The ground-state spin of Mn₁₀ as a 10-site fragment of the face-centred cubic lattice

All 10 sites are Mn²⁺ (s = 5/2). H = Σ J Sᵢ·Sⱼ over 13 bonds (model values, cm⁻¹):
J = 1 on 1–3, 2–3, 2–4, 3–4, 4–5, 4–6, 5–6, 5–7, 6–7, 7–8, 7–9, 8–9, 8–10
Without diagonalizing, which total spin from 0 to 25 has the least energy E(S)? M is the total Sᶻ.

Bounds, including those in the coupled state's steps, are rounded outwards (lower ones down, upper ones up). Differences and the percentage come from the printed bounds.

Lieb–Mattis fails on the loop 2–3–4–2, with its 3 antiferromagnetic bonds. A best collinear state turns 3, 5, 6, 8 down and frustrates 2–4, 5–6, 7–9, for an energy −81.25 + 2×18.75 = −43.75 and |M| = 5. Others tie with it at |M| = 0.

S(A) sums the spins on the sites A, and a ⊗ b → c gives the sizes of two spins and of their sum. In a coupled state Sᵢ acts as gᵢS(A) (projection theorem), with g = 1 at first. Joining A to B adds the energy K times the product S(A)·S(B), where K = Σ J gᵢgⱼ over the bonds between them:
  Align S(4,7) to 5: g = 1/2.
  Align S(5,6) to 5: g = 1/2, inner bonds 1×6.25 = 6.25.
  Align S(9,10) to 5: g = 1/2.
  S₈ with S(9,10), 5/2 ⊗ 5 → 5/2: product (8.75 − 8.75 − 30)/2 = −15, K = 2×1×(1/2) = 1, energy −15; g scales by (8.75 − 15)/8.75 = −5/7 and 12/7.
  S₃ with S(8,9,10), 5/2 ⊗ 5/2 → 5: product (30 − 8.75 − 8.75)/2 = 6.25, K = 0, energy 0; g scales by 1/2 and 1/2.
  S₁ with S(3,8,9,10), 5/2 ⊗ 5 → 5/2: product (8.75 − 8.75 − 30)/2 = −15, K = 1×(1/2) = 0.5, energy −7.5; g scales by (8.75 − 15)/8.75 = −5/7 and 12/7.
  S(1,3,8,9,10) with S₂, 5/2 ⊗ 5/2 → 2: product (6 − 8.75 − 8.75)/2 = −5.75, K = 1×(6/7) = 6/7, energy −69/14; g scales by 1/2 and 1/2.
  S(1,2,3,8,9,10) with S(5,6), 2 ⊗ 5 → 7: product (56 − 6 − 30)/2 = 10, K = 0, energy 0; g scales by (6 + 10)/56 = 2/7 and 5/7.
  S(1,2,3,5,6,8,9,10) with S(4,7), 7 ⊗ 5 → 2: product (6 − 56 − 30)/2 = −40, K = 1×(1/7)×(1/2) + 1×(6/49)×(1/2) + 4×1×(5/14)×(1/2) + 1×(−30/343)×(1/2) + 1×(36/343)×(1/2) = 587/686, energy < −34.227.
So min E ≤ 6.25 − 15 − 7.5 − 69/14 − 34.227 < −55.405, with S = 2. A matrix-product state certifies E(5) ≤ −59.048. Any sector with a lower bound above that is out.

Split H − 4M into solvable pieces, whose minima add up to a lower bound. M′ is a piece's own M:
  S₁·S₃ − 2.5M′ is least at 5/2 ⊗ 5/2 → 2: −5.75 − 2.5×2 = −10.75; likewise S₈·S₁₀
  0.5 S(2,3,4)² − 1.5M′ is least at spin 1/2: 0.5×0.75 − 1.5×(1/2) = −0.375; likewise S(7,8,9)²
  0.25 S(4,5,6)² − 1.5M′ is least at spin 5/2: 0.25×8.75 − 1.5×(5/2) = −1.5625; likewise S(5,6,7)²
  0.5 S(4,7)·S(5,6) − M′ is least at 5 ⊗ 5 → 1: 0.5×(−29) − 1×1 = −15.5
Bonds in several pieces get their full J: 2×0.5 = 1 on 4–5, 5–6 (and bonds equivalent by symmetry). The pieces' fields total 2.5 on 1, 10; 1.5 on 2, 9; 2.5 + 1.5 = 4 on 3, 8; 2×1.5 + 1 = 4 on 4, 5, 6, 7. The field missing on single spins costs at most 2×1.5×(5/2) + 2×2.5×(5/2) = 20. Subtract the squares' s(s+1) terms, 39.375. The sum is −2×10.75 − 2×0.375 − 2×1.5625 − 15.5 − 20 − 39.375 = −100.25, so at M = S, E(S) ≥ −100.25 + 4S. That reaches −59.048 at S ≈ 10.30, and excludes S ≥ 11.

A moment bound minimizes ⟨H⟩ requiring only ⟨O†O⟩ ≥ 0 for spin polynomials O of a given degree (at degree 3, scalars and vectors on connected sites), and that S² acts as S(S+1) in the moments used. Optimality adds two facts about a sector's lowest state: ⟨[H, Sᵢ·Sⱼ×Sₖ]⟩ = 0, and ⟨[O, [H, O]]⟩ ≥ 0 for O = Σ c Sᵢ·Sⱼ. Certified bounds on E(S) (costs are for S = 5), with a dash where one wasn't run:
S | multiplets | degree 1 (21 moments, <0.1 s) ≥ | degree 2 (408, 0.3 s) ≥ | + optimality (408, 0.5 s) ≥ | + degree 3 (1094, 1 s) ≥ | trial ≤
0 | 70,146 | −69.187 | −59.320 | −59.219 | −58.764 | –
1 | 204,050 | −69.776 | −59.680 | −59.564 | −59.071 | −58.758
2 | 319,725 | −69.976 | −59.933 | −59.794 | −59.260 | −58.897
3 | 407,925 | −70.001 | −60.087 | −59.921 | −59.348 | −58.999
4 | 463,155 | −70.001 | −60.158 | −59.969 | −59.367 | −58.961
5 | 484,155 | −70.001 | −60.114 | −59.901 | −59.280 | −59.048
6 | 473,670 | −69.927 | −59.499 | −59.339 | −58.776 | −58.517
7 | 437,590 | −69.405 | −58.235 | – | – | –
8 | 383,670 | −68.319 | −56.349 | – | – | –
9 | 320,166 | −66.621 | −53.840 | – | – | –
10 | 254,639 | −64.291 | −50.715 | – | – | –
The spins not listed are already excluded.

Degree 1 removes none; degree 2 removes S = 7 to 10; optimality removes none; degree 3 removes S = 0 and 6. E(5) is enclosed to 0.232 cm⁻¹ (0.39% of 59.048). The bounds don't decide among S = 1 to 5. The trial energy for S = 3 is 0.049 cm⁻¹ above that for 5, and E(3) is enclosed to 0.349.

Uncertified mean ⟨Sᶻᵢ⟩ at M = S = 5 in the last relaxation (trial state in brackets): 1.26 (1.16) on {1,10}, 2.15 (2.14) on {2,9}, −0.99 (−0.92) on {3,8}, −1.14 (−1.25) on {4,7}, 1.22 (1.37) on {5,6}.